He₂³⁺ at a bond length of 0.5: bounding the mean distance from a nucleus from both sides by a moment bootstrap

An electron moves around two fixed nuclei on the z axis: A, of charge 2, at z = −0.25, and B, of charge 2, at z = 0.25. Its distances are a from A and b from B. E is the ground-state energy. In atomic units, without the constant Coulomb energy between A and B,
  H = −∇²/2 + V, with V = −2/a − 2/b.
Take it as known from a trial state that E ≤ −5.80714. The trial state's other means are not bounds, however. The task is to bound the mean distance from a nucleus in the exact state, without a basis set.

The configurations are |a − b| ≤ 0.5 ≤ a + b. Let c = (a² + b² − 0.25)/(2ab), the cosine of the angle between the directions to A and B. The lowest state is unique and has no nodes, so it is a function of a and b that is symmetric in a and b. With Δ = ∇²,
  |∇a|² = 1, |∇b|² = 1, ∇a·∇b = c, Δa = 2/a, Δb = 2/b.
The quantity to bound is the mean of O = a/2 + b/2. In the trial state, which comes from a large variational calculation, this mean is about 0.569 (computed).

Let ψ be the lowest state, ⟨X⟩ the mean of X with weight |ψ|², and g = ∇ ln ψ. For any function f, ⟨f(H − E)⟩ = 0, which after integrating by parts reads
  ⟨f|g|²/2 + f(V − E) − Δf/4⟩ = 0.
For any vector field Y, integrating by parts gives
  ⟨Y·g + div Y/2⟩ = 0,
where div(h∇v) = ∇h·∇v + hΔv. Here Y and ∇f must stay bounded near the charges, have no jumps, and grow at most like a power, so that no boundary term is left. The bootstrap keeps a few of these identities, forgets that they come from a wave function, and allows any probability distribution of the configuration and of g that satisfies them. The bound is the most extreme mean of any allowed distribution. An identity that this distribution already satisfies can't improve it alone. One that it violates may not either, if other distributions tie with it. To prove a bound, add the identities with multipliers, so that f and Y become sums. Completing the square in g gives
  ⟨f(V − E) − Δf/4 + div Y/2 − |Y|²/(2f)⟩ ≤ 0, provided that f ≥ 0.
As f ≥ 0, this stays true with E raised to −5.80714. Call the function in these brackets U. Then if O + U ≥ C everywhere, ⟨O⟩ ≥ C, and if O − U ≤ C everywhere, ⟨O⟩ ≤ C. “Proved” means that this was verified rigorously for all configurations by Bernstein subdivision. Proved bounds are rounded outwards. Limits are for ε → 0⁺, and a vanishing probability can still add to a mean that is large there. The distributions are rounded, so they meet even the kept identities only to within about 3% of their terms.

Each round scans a list of 16 simple identities for single additions, taking each f with its matching Y. It also looks for groups, by adding all the identities up to some degree and, if they gain, dropping the least useful in turn. It sets aside additions that gain too little, are numerically doubtful, or would bring more than 6 new identities or 14 in all. Of the rest it keeps the one with the largest estimate of ln(old gap/new gap)/(n + 1), even if another has a better bound. Here n is the number of identities added, and the gap is to the trial state's mean of O. Any other additions shown are picked afterwards, and only if their bounds are worse and don't nearly tie. The tests on the distributions also come afterwards, and play no part in the choice.

First the lower bound. Start with (1) and (2):
  (1) f = 1: ⟨|g|²⟩/2 − 2⟨1/a⟩ − 2⟨1/b⟩ − E = 0.
  (2) Y = ∇a + ∇b: ⟨∇a·g⟩ + ⟨∇b·g⟩ + ⟨1/a⟩ + ⟨1/b⟩ = 0.
With f = 0.01 and Y = 0.03∇a + 0.03∇b, ⟨O⟩ ≥ 0.34 is proved.
The allowed distribution with the smallest ⟨O⟩ is about this one (computed), which no wave function has:
  probability 1 at a = 0.595, b = 0.095 (on the axis, on the side of B), with g = −3∇a − 3∇b

Round 1. Some of the candidate identities, tested on this distribution with E = −5.80714:
  (3) f = ab: ⟨ab|g|²⟩/2 − ⟨a/b⟩/2 − ⟨b/a⟩/2 − 2⟨a⟩ − 2⟨b⟩ − ⟨c⟩/2 − E⟨ab⟩ = 0.
    Here the left side is 1.02 − 3.13 − 0.08 − 1.19 − 0.19 − 0.50 + 0.33 ≈ −3.74.
  (4) Y = ab∇a + ab∇b: ⟨ab∇a·g⟩ + ⟨ab∇b·g⟩ + ⟨a(3 + c)⟩/2 + ⟨b(3 + c)⟩/2 = 0.
    Here the left side is −0.34 − 0.34 + 1.19 + 0.19 ≈ 0.70.
  (5) f = a + b: ⟨(a + b)|g|²⟩/2 − ⟨1/a⟩/2 − ⟨1/b⟩/2 − 4 − 2⟨a/b⟩ − 2⟨b/a⟩ − E⟨a + b⟩ = 0.
    Here the left side is 12.4 − 0.8 − 5.3 − 4.0 − 12.5 − 0.3 + 4.0 ≈ −6.5.
  (6) Y = a∇b + b∇a: ⟨b∇a·g⟩ + ⟨a∇b·g⟩ + ⟨a/b⟩ + ⟨b/a⟩ + ⟨c⟩ = 0.
    Here the left side is −0.57 − 3.57 + 6.26 + 0.16 + 1.00 ≈ 3.28.
Adding identities to those kept so far would give (computed):
  (3) and (4): no gain (meaning under about 1% of what is left to gain)
  (5) and (6): ⟨O⟩ ≥ 0.461
Keep (5) and (6). Leaving one of them out would give, for example (computed):
  (5) alone: no gain
With f = 0.09 + 0.03a + 0.03b and Y = (0.15 + 0.2b)∇a + (0.15 + 0.2a)∇b, ⟨O⟩ ≥ 0.458 is proved.
The allowed distribution with the smallest ⟨O⟩ is about this one (computed), which no wave function has:
  probability 0.68 at a = 0.75, b = 0.25 (on the axis, on the side of B), with g = −1.67∇a − 2.5∇b
  probability 0.32 at a = 0.27, b = 0.27 (in the midplane), with g = −1.92∇a − 1.92∇b
  probability 0.034ε at a = 1/ε + 0.5, b = 1/ε (far away, on the axis, on the side of B), with g = −3.33∇a − 3.33∇b

Round 2. Some of the candidate identities, tested on this distribution with E = −5.80714:
  (7) Y = a∇a + b∇b: ⟨a∇a·g⟩ + ⟨b∇b·g⟩ + 3 = 0.
    Here the left side is −2.40 − 0.98 + 3.00 ≈ −0.38.
  (8) f = a² + b²: ⟨(a² + b²)|g|²⟩/2 − 3 − 2⟨a²/b⟩ − 2⟨a⟩ − 2⟨b²/a⟩ − 2⟨b⟩ − E⟨a² + b²⟩ = 0.
    Here the left side tends to +∞.
  (9) Y = a²∇a + b²∇b: ⟨a²∇a·g⟩ + ⟨b²∇b·g⟩ + 2⟨a⟩ + 2⟨b⟩ = 0.
    Here the left side tends to −∞.
  (10) Y = a²∇b + b²∇a: ⟨b²∇a·g⟩ + ⟨a²∇b·g⟩ + ⟨a²/b⟩ + ⟨b²/a⟩ + ⟨ac⟩ + ⟨bc⟩ = 0.
    Here the left side tends to −∞.
  (11) f = a²b + ab²: ⟨(a²b + ab²)|g|²⟩/2 − ⟨a²/b⟩/2 − 3⟨a⟩/2 − ⟨b²/a⟩/2 − 3⟨b⟩/2 − 2⟨a²⟩ − 4⟨ab⟩ − ⟨ac⟩ − 2⟨b²⟩ − ⟨bc⟩ − E⟨a²b + ab²⟩ = 0.
    Here the left side tends to +∞.
  (12) Y = a²b∇b + ab²∇a: ⟨ab²∇a·g⟩ + ⟨a²b∇b·g⟩ + 3⟨a²⟩/2 + 3⟨b²⟩/2 + 2⟨abc⟩ = 0.
    Here the left side tends to −∞.
  (13) Y = a²b∇a + ab²∇b: ⟨a²b∇a·g⟩ + ⟨ab²∇b·g⟩ + 4⟨ab⟩ + ⟨a²c⟩/2 + ⟨b²c⟩/2 = 0.
    Here the left side tends to −∞.
Adding identities to those kept so far would give (computed):
  (7): ⟨O⟩ ≥ 0.476
  (8), (9) and (10): ⟨O⟩ ≥ 0.520
  (11), (12) and (13): ⟨O⟩ ≥ 0.503
Keep (8), (9) and (10). Leaving one of them out would give, for example (computed):
  (8) and (9) alone: ⟨O⟩ ≥ 0.511
  (8) and (10) alone: ⟨O⟩ ≥ 0.506
With f = 0.2275 + 0.0009a + 0.0009b + 0.006a² + 0.006b² and Y = (0.33 + 0.2b − 0.14a² + 0.12b²)∇a + (0.33 + 0.2a + 0.12a² − 0.14b²)∇b, ⟨O⟩ ≥ 0.518 is proved.
The allowed distribution with the smallest ⟨O⟩ is about this one (computed), which no wave function has:
  probability 0.602 at a = 0.517, b = 0.2 (on the side of B), with g = −1.47∇a − 2∇b
  probability 0.39 at a = 0.78, b = 0.78 (in the midplane), with g = −2.01∇a − 2.01∇b
  probability 0.005 at a = 0.52, b = 0.02 (on the axis, on the side of B), with g = −1.29∇a − 2.03∇b
  probability 0.003 at a = 0.47, b = 0.47 (in the midplane), with g = −1.82∇a − 1.82∇b
  probability 0.0041ε² at a = 1/ε + 0.5, b = 1/ε (far away, on the axis, on the side of B), with g = 1.67∇a + 1.67∇b

Round 3. Some of the candidate identities, tested on this distribution with E = −5.80714:
  (11) as above.
    Here the left side tends to +∞.
  (12) as above.
    Here the left side tends to +∞.
  (13) as above.
    Here the left side tends to +∞.
  (14) f = a³ + b³: ⟨(a³ + b³)|g|²⟩/2 − 3⟨a⟩ − 3⟨b⟩ − 2⟨a³/b⟩ − 2⟨a²⟩ − 2⟨b³/a⟩ − 2⟨b²⟩ − E⟨a³ + b³⟩ = 0.
    Here the left side tends to +∞.
  (15) Y = a³∇b + b³∇a: ⟨b³∇a·g⟩ + ⟨a³∇b·g⟩ + ⟨a³/b⟩ + ⟨b³/a⟩ + 3⟨a²c⟩/2 + 3⟨b²c⟩/2 = 0.
    Here the left side tends to +∞.
  (16) Y = a³∇a + b³∇b: ⟨a³∇a·g⟩ + ⟨b³∇b·g⟩ + 5⟨a²⟩/2 + 5⟨b²⟩/2 = 0.
    Here the left side tends to +∞.
  (7) as above.
    Here the left side is −1.74 − 1.39 + 3.00 ≈ −0.13.
  (4) as above.
    Here the left side is −0.97 − 0.99 + 1.09 + 0.78 ≈ −0.09.
Adding identities to those kept so far would give (computed):
  (11), (12) and (13): ⟨O⟩ ≥ 0.530
  (14), (15) and (16): ⟨O⟩ ≥ 0.545
  (7): ⟨O⟩ ≥ 0.546
  (4): ⟨O⟩ ≥ 0.529
Keep (7). With f = 0.483 − 0.16a − 0.16b + 0.03a² + 0.03b² and Y = (0.627 − 0.5a + 0.33b + 0.1a² − 0.13b²)∇a + (0.627 + 0.33a − 0.5b − 0.13a² + 0.1b²)∇b, ⟨O⟩ ≥ 0.545 is proved.
The allowed distribution with the smallest ⟨O⟩ is about this one (computed), which no wave function has:
  probability 0.6 at a = 0.519, b = 0.216 (on the side of B), with g = −1.23∇a − 1.76∇b
  probability 0.4 at a = 0.97, b = 0.67 (on the side of B), with g = −1.52∇a − 2.04∇b

Round 4. Some of the candidate identities, tested on this distribution with E = −5.80714:
  (4) as above.
    Here the left side is −0.98 − 1.02 + 1.27 + 0.73 ≈ 0.00.
  (3) as above.
    Here the left side is 1.75 − 1.01 − 0.26 − 1.40 − 0.80 − 0.26 + 1.90 ≈ −0.08.
  (11) as above.
    Here the left side is 2.68 − 0.65 − 1.05 − 0.12 − 0.60 − 1.08 − 1.31 − 0.43 − 0.42 − 0.27 + 2.76 ≈ −0.49.
  (12) as above.
    Here the left side is −0.602 − 0.925 + 0.807 + 0.311 + 0.496 ≈ 0.087.
  (13) as above.
    Here the left side is −0.90 − 0.62 + 1.31 + 0.19 + 0.08 ≈ 0.06.
Adding identities to those kept so far would give (computed):
  (4): no gain
  (3), (4), (11) and (12): ⟨O⟩ ≥ 0.5582
  (3) and (4): ⟨O⟩ ≥ 0.5495
  (11), (12) and (13): ⟨O⟩ ≥ 0.5511
Keep (3), (4), (11) and (12). Leaving one of them out would give, for example (computed):
  (3), (4) and (11) alone: ⟨O⟩ ≥ 0.5495
  (3), (11) and (12) alone: ⟨O⟩ ≥ 0.5489
With f = 0.4744 + 0.1054a + 0.1054b − 0.098a² − 0.4ab − 0.098b² + 0.103a²b + 0.103ab² and Y = (0.713 − 0.13a + 0.54b − 0.14a² − 0.8ab − 0.03b² + 0.35ab²)∇a + (0.713 + 0.54a − 0.13b − 0.03a² − 0.8ab − 0.14b² + 0.35a²b)∇b, ⟨O⟩ ≥ 0.5577 is proved.

Now the upper bound. Start with (1) and (2).
No bound is found with these alone, so the search first adds (5) and (6).
With f = −0.001 + 0.1411a + 0.1411b and Y = (0.08 + 0.3b)∇a + (0.08 + 0.3a)∇b, ⟨O⟩ ≤ 0.596 is proved.
The allowed distribution with the largest ⟨O⟩ is about this one (computed), which no wave function has:
  probability 0.53 at a = 0.905, b = 0.405 (on the axis, on the side of B), with g = −1.1∇a − 1.91∇b
  probability 0.47 at a = 0.443, b = 0.234 (on the side of B), with g = −1.59∇a − 2.25∇b
  probability 0.089ε at a = 1/ε + 0.5, b = 1/ε (far away, on the axis, on the side of B), with g = −1.06∇a − 1.06∇b

Round 1. Some of the candidate identities, tested on this distribution with E = −5.80714:
  (8) as above.
    Here the left side tends to +∞.
  (10) as above.
    Here the left side tends to −∞.
  (9) as above.
    Here the left side tends to −∞.
  (3) as above.
    Here the left side tends to +∞.
  (4) as above.
    Here the left side tends to −∞.
  (7) as above.
    Here the left side is −1.97 − 1.08 + 3.00 ≈ −0.05.
  (14) as above.
    Here the left side tends to +∞.
  (15) as above.
    Here the left side tends to −∞.
  (16) as above.
    Here the left side tends to −∞.
Adding identities to those kept so far would give (computed):
  (8), (9) and (10): ⟨O⟩ ≤ 0.5753
  (3) and (4): ⟨O⟩ ≤ 0.5933
  (7): no gain
  (14), (15) and (16): ⟨O⟩ ≤ 0.5811
Keep (8), (9) and (10). Leaving one of them out would give, for example (computed):
  (8) and (9) alone: ⟨O⟩ ≤ 0.5928
  (8) and (10) alone: ⟨O⟩ ≤ 0.5765
With f = 0.0731 + 0.087a + 0.087b + 0.062a² + 0.062b² and Y = (0.155 + 0.226b + 0.03a² + 0.16b²)∇a + (0.155 + 0.226a + 0.16a² + 0.03b²)∇b, ⟨O⟩ ≤ 0.5756 is proved.
The allowed distribution with the largest ⟨O⟩ is about this one (computed), which no wave function has:
  probability 0.632 at a = 0.514, b = 0.32 (on the side of B), with g = −1.49∇a − 1.88∇b
  probability 0.26 at a = 1.21, b = 0.71 (on the axis, on the side of B), with g = −1.22∇a − 1.87∇b
  probability 0.06 at a = 0.73, b = 0.73 (in the midplane), with g = −1.58∇a − 1.58∇b
  probability 0.029 at a = 0.465, b = 0.035 (between A and B, on the side of B), with g = −1.3∇a − 2.27∇b
  probability 0.019 at a = 0.7, b = 0.65 (on the side of B), with g = −1.55∇a − 1.64∇b

Round 2. Some of the candidate identities, tested on this distribution with E = −5.80714:
  (14) as above.
    Here the left side is 3.31 − 2.13 − 1.33 − 2.08 − 1.19 − 0.31 − 0.47 + 4.19 ≈ −0.01.
  (15) as above.
    Here the left side is −0.41 − 1.72 + 1.04 + 0.16 + 0.70 + 0.28 ≈ 0.05.
  (3) as above.
    Here the left side is 1.65 − 0.96 − 0.31 − 1.42 − 0.89 − 0.26 + 2.14 ≈ −0.05.
  (4) as above.
    Here the left side is −1.03 − 1.05 + 1.29 + 0.81 ≈ 0.02.
  (16) as above.
    Here the left side is −1.69 − 0.42 + 1.49 + 0.59 ≈ −0.03.
  (7) as above.
    Here the left side is −1.82 − 1.21 + 3.00 ≈ −0.03.
Adding identities to those kept so far would give (computed):
  (3) and (4): ⟨O⟩ ≤ 0.5739
  (7): ⟨O⟩ ≤ 0.5747
  (4): ⟨O⟩ ≤ 0.5739
  (14), (15) and (16): ⟨O⟩ ≤ 0.5723
Keep (14), (15) and (16). Leaving one of them out would give, for example (computed):
  (14) and (15) alone: ⟨O⟩ ≤ 0.5731
  (14) and (16) alone: no gain
With f = −0.00308 + 0.0586a + 0.0586b + 0.073a² + 0.073b² + 0.00881a³ + 0.00881b³ and Y = (0.0326 + 0.11b + 0.16a² + 0.1b² − 0.04a³ + 0.07b³)∇a + (0.0326 + 0.11a + 0.1a² + 0.16b² + 0.07a³ − 0.04b³)∇b, ⟨O⟩ ≤ 0.5725 is proved.
The allowed distribution with the largest ⟨O⟩ is about this one (computed), which no wave function has:
  probability 0.339 at a = 0.37, b = 0.37 (in the midplane), with g = −1.81∇a − 1.81∇b
  probability 0.31 at a = 0.8, b = 0.8 (in the midplane), with g = −1.57∇a − 1.57∇b
  probability 0.17 at a = 0.518, b = 0.144 (on the side of B), with g = −1.52∇a − 2.23∇b
  probability 0.13 at a = 1.23, b = 0.73 (on the axis, on the side of B), with g = −1.29∇a − 1.85∇b
  probability 0.051 at a = 0.59, b = 0.09 (on the axis, on the side of B), with g = −1.41∇a − 2.29∇b
  probability 0.013ε³ at a = 1/ε + 0.5, b = 1/ε (far away, on the axis, on the side of B), with g = −1.7∇a − 1.7∇b

Round 3. Some of the candidate identities, tested on this distribution with E = −5.80714:
  (7) as above.
    Here the left side is −1.75 − 1.33 + 3.00 ≈ −0.08.
  (3) as above.
    Here the left side is 1.70 − 0.91 − 0.39 − 1.30 − 0.99 − 0.25 + 2.19 ≈ 0.05.
  (4) as above.
    Here the left side is −1.06 − 1.06 + 1.19 + 0.90 ≈ −0.03.
Adding identities to those kept so far would give (computed):
  (7): ⟨O⟩ ≤ 0.5704
  (3) and (4): ⟨O⟩ ≤ 0.5714
  (4): ⟨O⟩ ≤ 0.5715
Keep (7). With f = 0.03337 + 0.0284a + 0.0284b + 0.0709a² + 0.0709b² + 0.0306a³ + 0.0306b³ and Y = (0.0727 − 0.09a + 0.109b + 0.238a² + 0.04b² − 0.03a³ + 0.134b³)∇a + (0.0727 + 0.109a − 0.09b + 0.04a² + 0.238b² + 0.134a³ − 0.03b³)∇b, ⟨O⟩ ≤ 0.57041 is proved.
The allowed distribution with the largest ⟨O⟩ is about this one (computed), which no wave function has:
  probability 0.388 at a = 0.75, b = 0.75 (in the midplane), with g = −1.58∇a − 1.58∇b
  probability 0.3 at a = 0.45, b = 0.21 (on the side of B), with g = −1.43∇a − 1.84∇b
  probability 0.14 at a = 0.666, b = 0.166 (on the axis, on the side of B), with g = −1.3∇a − 1.95∇b
  probability 0.1 at a = 0.37, b = 0.37 (in the midplane), with g = −1.6∇a − 1.6∇b
  probability 0.072 at a = 1.42, b = 0.92 (on the axis, on the side of B), with g = −1.39∇a − 1.9∇b
  probability 0.0068ε³ at a = 1/ε + 0.5, b = 1/ε (far away, on the axis, on the side of B), with g = −1.7∇a − 1.7∇b

Round 4. Some of the candidate identities, tested on this distribution with E = −5.80714:
  (11) as above.
    Here the left side is 2.87 − 0.57 − 0.99 − 0.20 − 0.72 − 1.00 − 1.48 − 0.42 − 0.62 − 0.32 + 3.50 ≈ 0.05.
  (12) as above.
    Here the left side is −0.793 − 0.988 + 0.750 + 0.465 + 0.560 ≈ −0.006.
  (3) as above.
    Here the left side is 1.67 − 0.90 − 0.35 − 1.32 − 0.96 − 0.26 + 2.15 ≈ 0.03.
  (4) as above.
    Here the left side is −1.04 − 1.05 + 1.20 + 0.88 ≈ −0.01.
  (13) as above.
    Here the left side is −0.98 − 0.80 + 1.48 + 0.19 + 0.12 ≈ 0.01.
Adding identities to those kept so far would give (computed):
  (3) and (4): ⟨O⟩ ≤ 0.56948
  (11), (12) and (13): ⟨O⟩ ≤ 0.56929
  (4): ⟨O⟩ ≤ 0.57013
  (13): ⟨O⟩ ≤ 0.57027
Keep (11), (12) and (13). Leaving one of them out would give, for example (computed):
  (11) and (12) alone: ⟨O⟩ ≤ 0.56954
  (11) and (13) alone: ⟨O⟩ ≤ 0.56943
With f = −0.000647 + 0.01174a + 0.01174b + 0.08696a² + 0.08696b² + 0.0036a³ + 0.027a²b + 0.027ab² + 0.0036b³ and Y = (0.01434 − 0.06a + 0.03b + 0.236a² + 0.1b² − 0.082a³ + 0.046a²b + 0.06ab² + 0.08b³)∇a + (0.01434 + 0.03a − 0.06b + 0.1a² + 0.236b² + 0.08a³ + 0.06a²b + 0.046ab² − 0.082b³)∇b, ⟨O⟩ ≤ 0.56931 is proved.

Together, 0.5577 ≤ ⟨O⟩ ≤ 0.56931.